Model of an ion on its second red and first blue sidebands with a Kerr term: bounds on ⟨σz⟩

A doublet (σz = ±1, σ₊ = σ₋† = |↑⟩⟨↓|) couples to an untruncated oscillator a. In units of a's quantum,
H = a†a + 1.5σz + 0.05a†²a² + 0.3(a²σ₊ + a†²σ₋) + 1.5(a†σ₊ + aσ₋).
Enclose ⟨σz⟩ in the lowest of the states that H connects to |0,↑⟩ (no quanta).

Bounds are rounded outwards (lower ones down, upper ones up), and pivots are rounded down. Widths come from the printed numbers.

aσ₋ annihilates |0,↑⟩, and a†²σ₋ and a†σ₊ alternately generate |0,↑⟩, |2,↓⟩, |3,↑⟩, |5,↓⟩, |6,↑⟩, …. In this chain d(n) = ⟨n|H|n⟩ and β(n) = ⟨n−1|H|n⟩², counting sites from 0.
|3j,↑⟩: d(2j) = 3j + 1.5 + 0.05(3j)(3j−1) = 0.45j² + 2.85j + 1.5, β(2j) = 2.25(3j).
|3j+2,↓⟩: d(2j+1) = (3j+2) − 1.5 + 0.05(3j+2)(3j+1) = 0.45j² + 3.45j + 0.6, β(2j+1) = 0.09(3j+2)(3j+1).
Thus d = 1.5, 0.6, 4.8, 4.5, 9, 9.3, 14.1, 15, … and β = 0, 0.18, 6.75, 1.8, 13.5, 5.04, 20.25, 9.9, ….

The lowest state is a trial state for H + εσz, whose lowest level therefore obeys E(ε) ≤ E(0) + ε⟨σz⟩. So E(0) is needed from above, and E(±ε) from below. The state ψ = (37, −200, 101, −36, 14, −4, 1) has Σψ² = 53079 and Σdψ² = 2053.5 + 24000 + 48964.8 + 5832 + 1764 + 148.8 + 14.1 = 82777.2, and the links subtract 2(7400√0.18 + 20200√6.75 + 3636√1.8 + 504√13.5 + 56√5.04 + 4√20.25) ≥ 124988.8, so ⟨H⟩ ≤ (82777.2 − 124988.8)/53079 ≤ −0.7952. Its own value of σz, (1369 − 40000 + 10201 − 1296 + 196 − 16 + 1)/53079 ≈ −0.557, is no bound.

For ε = 0.05, d(2j) = 0.45j² + 2.85j + 1.55 and d(2j+1) = 0.45j² + 3.45j + 0.55. For any weight q > 0, a link can lower the energy by at most qψ(n)² + (β/q)ψ(n−1)², by a completed square. So H ≥ diag R, with R(n) = d(n) − q(n) − β(n+1)/q(n+1) and q(0) = 0. The weights q(2j) = 1.5(3j) and q(2j+1) = 3j+2 give
R(2j) = 0.45j² + 2.85j + 1.55 − 1.5(3j) − 0.09(3j+1) = 0.45j² − 1.92j + 1.46,
R(2j+1) = 0.45j² + 3.45j + 0.55 − (3j+2) − 1.5 = 0.45j² + 0.45j − 2.95.
Beyond site 6, R(n) ≥ R(8) = 0.98 ≥ x = −0.8235, so there the pivots of H − x, eliminated inwards by p(n) = d(n) − x − β(n+1)/p(n+1), are at least q(n). From q(7) = 11, rounding down:
p(6): 14.9735 − 9.9/11 → 14.0735
p(5): 10.0735 − 20.25/14.0735 → 8.6346
p(4): 9.8735 − 5.04/8.6346 → 9.2898
p(3): 5.2735 − 13.5/9.2898 → 3.8202
p(2): 5.6735 − 1.8/3.8202 → 5.2023
p(1): 1.3735 − 6.75/5.2023 → 0.0759
p(0): 2.3735 − 0.18/0.0759 → 0.0019
All are positive, so E(0.05) ≥ −0.8235.

For ε = −0.05, d(2j) = 0.45j² + 2.85j + 1.45 and d(2j+1) = 0.45j² + 3.45j + 0.65. The same q gives R(2j) = 0.45j² − 1.92j + 1.36 and R(2j+1) = 0.45j² + 0.45j − 2.85. Beyond site 6, R(n) ≥ R(8) = 0.88 ≥ x = −0.7681, and from q(7) = 11:
p(6): 14.8181 − 9.9/11 → 13.9181
p(5): 10.1181 − 20.25/13.9181 → 8.6631
p(4): 9.7181 − 5.04/8.6631 → 9.1363
p(3): 5.3181 − 13.5/9.1363 → 3.8404
p(2): 5.5181 − 1.8/3.8404 → 5.0493
p(1): 1.4181 − 6.75/5.0493 → 0.0812
p(0): 2.2181 − 0.18/0.0812 → 0.0013
So E(−0.05) ≥ −0.7681.

Hence ⟨σz⟩ ≥ (−0.8235 + 0.7952)/0.05 = −0.566 and ⟨σz⟩ ≤ (−0.7952 + 0.7681)/0.05 = −0.542. With more digits in the energies:
last site kept | ε | lower | upper | width/range of σz
3 | ±0.1 | −0.84 | −0.28 | 0.28
3 | ±0.01 | −3.16 | 2.04 | 2.6
3 | ±0.001 | −26.6 | 25.5 | 26
6 | ±0.1 | −0.566 | −0.541 | 0.013
6 | ±0.01 | −0.5574 | −0.5506 | 0.0034
6 | ±0.001 | −0.577 | −0.531 | 0.023
10 | ±0.1 | −0.566 | −0.542 | 0.012
10 | ±0.01 | −0.5552 | −0.5528 | 0.0012
10 | ±0.001 | −0.55411 | −0.55387 | 1.2e-4

The curvature −E″(0) ≈ 0.23 adds about 0.23|ε| to the width at small ε, while errors in the energies are divided by |ε|. From the row with last site 10 and ε = ±0.001, −0.55411 ≤ ⟨σz⟩ ≤ −0.55387.